Two electrons in a double well, in one dimension

Two electrons (ħ = m = 1) move in the continuum on the whole line, in the potential v(x) = −2.5 exp(−(x + 1)²) − 2 exp(−(x − 1)²). They have the softened Coulomb repulsion w(r) = 0.5/√(r² + 1). E is the lowest singlet, and E′ the lowest triplet.

Bounds, including those on v and orbital energies, are rounded outwards (lower ones down, upper ones up). Gaps come from the printed numbers.

Cutting the line at ±6 with Neumann conditions can only lower E, and v ≥ −0.001 outside. With one or two electrons out there, their repulsion dropped and the rest bounded as below, the energy is at least −1.818 − 0.001 = −1.819 or −2 × 0.001 = −0.002. So a lower bound for |x| < 6 holds on the whole line, up to −1.819.

Inside the cuts, orbitals 1 to 3 have energies of at least −1.818, −1.175, −0.252. Dropping w gives E ≥ −2 × 1.818 = −3.636.

A preliminary trial state gives E ≤ −3.26. Bazley's inequality w ≥ P[P(w + c)⁻¹P]⁻¹P − c holds for any projection P and shift c > 0. If P keeps the orbital products with energy under the cutoff −3.26 + c, all others stay at or above −3.26, and a finite matrix gives the bound. For the orbitals (1,1) alone, ⟨w⟩ ≈ 0.376 would become 1/0.9380 − 0.7 ≈ 0.366 at c = 0.7. The cutoff −2.56 keeps (1,1) and (1,2), where 1/(w + 0.7) ≈ [[0.938, −0.034], [−0.034, 0.946]]. From unrounded entries and orbital energies, H becomes [[−3.267, 0.038], [0.038, −2.634]], which gives −3.270. The final trial state's main configurations in the first eight orbitals have these uncertified weights.
orbitals | energy | in that matrix's lowest state | in the final trial state
(1,1) | −2 × 1.818 = −3.636 | 0.9964 | 0.9923
(1,2) | −1.818 − 1.175 = −2.993 | 0.0036 | 0.0036
(2,2) | −2 × 1.175 = −2.350 | left out | 0.0027
(1,3) | −1.818 − 0.252 = −2.070 | left out | 0.0011
all others | – | under 0.0005 | 0.0003

Rayleigh–Ritz with walls at ±6 gives upper bounds, and gaps are relative to w's effect, 0.369.
c | cutoff | Neumann states | lower | upper | gap | time
0.7 | −2.56 | 2 | −3.2698 | −3.2609 | 2.4% | 50 ms
1.5 | −1.76 | 5 | −3.2672 | −3.2658 | 0.38% | 50 ms
3 | −0.26 | 15 | −3.26673 | −3.26645 | 0.076% | 50 ms
10 | 6.74 | 104 | −3.2666490 | −3.2666435 | 0.0015% | 70 ms
So −3.2666490 ≤ E ≤ −3.2666435. Removing one electron leaves one electron in [−1.81745, −1.81744], costing 1.4491935 to 1.4492090.

The same method encloses the other state.
state | bound without w (inside the cuts) | main orbitals and weight | lower | upper | minus E
lowest triplet | −2.993 | (1,2), over 99% | −2.747312 | −2.747300 | [0.5193315, 0.5193490]

Other repulsions give:
w | E | E′ − E
0.05/√(r² + 1) | [−3.59738, −3.59737] | [0.63049, 0.63052]
0.125/√(r² + 1) | [−3.54137, −3.54136] | [0.61145, 0.61148]
0.25/√(r² + 1) | [−3.44878, −3.44877] | [0.58015, 0.58017]
0.75/√(r² + 1) | [−3.08899, −3.08898] | [0.46131, 0.46134]